Contact wells on a network of wires

(a) A network has the vertices A, B, wires of lengths AB = 2, and two infinite leads at A and one infinite lead at B. A continuous ψ on it has the energy ∫ψ′² − Σgᵢψ(i)², with g = (−3/2, 1) at the vertices. Enclose the lowest energy E₀.
(b) As in (a), with g = (−3/2, 3/2).
(c) As in (a), with g = (−3/2, 3).

Bounds are rounded outwards (lower ones down, upper ones up). Gaps and percentages come from the rounded numbers as printed.

(a) At fixed values v on the wells, the least ∫(ψ′² + κ²ψ²) is κv·Mv. A stretch of length L adds coth κL to M's diagonal at both ends and −1/sinh κL between them, and a half-line adds 1. So E₀ ≥ −κ² exactly when κM − diag g ≥ 0, and as no off-diagonal entry is positive it is enough that κ(Mv)ᵢ ≥ gᵢvᵢ for one positive v. Rational e^κ makes M rational.

κ = ln 2 gives (coth, 1/sinh) = (17/15, 8/15) for L = 2. With v = (1, 1),
  (13/5) ln 2 ≥ −3/2, as (Mv)₁ = 47/15 − 8/15 = 13/5
  (8/5) ln 2 ≥ 1, as (Mv)₂ = −8/15 + 32/15 = 8/5
so E₀ ≥ −ln²2 > −0.481.

κ = ln(8/5) gives (coth, 1/sinh) = (4721/3471, 3200/3471) for L = 2. With v = (1, 4),
  −(379/1157) ln(8/5) ≥ −3/2, as (Mv)₁ = 11663/3471 − 12800/3471 = −379/1157
  (9856/1157) ln(8/5) ≥ 4, as (Mv)₂ = −3200/3471 + 32768/3471 = 9856/1157
so E₀ ≥ −ln²(8/5) > −0.221.

κ = ln(3/2) gives (coth, 1/sinh) = (97/65, 72/65) for L = 2. Then v = (1, 4) has Mv = (−61/65, 576/65), and κv·Mv = (−61/65 + 2304/65) ln(3/2) < −3/2 + 16 = Σgv². So E₀ ≤ −ln²(3/2) < −0.164.

So −0.221 ≤ E₀ ≤ −0.164, a gap of 29% of |E₀|. Numerically (uncertified) E₀ ≈ −0.1946. On the same scale the lower bounds −0.481 and −0.221 miss it by 147% and 14%, and the upper by 16%.

(b) κ = ln(11/5) gives (coth, 1/sinh) = (7633/7008, 3025/7008) for L = 2. With v = (1, 3),
  (6287/3504) ln(11/5) ≥ −3/2, as (Mv)₁ = 21649/7008 − 3025/2336 = 6287/3504
  (20449/3504) ln(11/5) ≥ 9/2, as (Mv)₂ = −3025/7008 + 14641/2336 = 20449/3504
so E₀ ≥ −ln²(11/5) > −0.622.

κ = ln 2 gives (coth, 1/sinh) = (17/15, 8/15) for L = 2. Then v = (0, 1) has Mv = (−8/15, 32/15), and κv·Mv = (32/15) ln 2 < 3/2 = Σgv². So E₀ ≤ −ln²2 < −0.480.

So −0.622 ≤ E₀ ≤ −0.480, a gap of 27% of |E₀|. Numerically (uncertified) E₀ ≈ −0.5256. On the same scale the lower bound misses it by 18%, and the upper by 8.7%.

(c) κ = ln(9/2) gives (coth, 1/sinh) = (6577/6545, 648/6545) for L = 2. With v = (1, 11),
  (12539/6545) ln(9/2) ≥ −3/2, as (Mv)₁ = 19667/6545 − 648/595 = 12539/6545
  (143694/6545) ln(9/2) ≥ 33, as (Mv)₂ = −648/6545 + 13122/595 = 143694/6545
so E₀ ≥ −ln²(9/2) > −2.263.

κ = ln 4 gives (coth, 1/sinh) = (257/255, 32/255) for L = 2. Then v = (0, 1) has Mv = (−32/255, 512/255), and κv·Mv = (512/255) ln 4 < 3 = Σgv². So E₀ ≤ −ln²4 < −1.921.

So −2.263 ≤ E₀ ≤ −1.921, a gap of 15% of |E₀|. Numerically (uncertified) E₀ ≈ −2.2444. On the same scale the lower bound misses it by 0.83%, and the upper by 14%.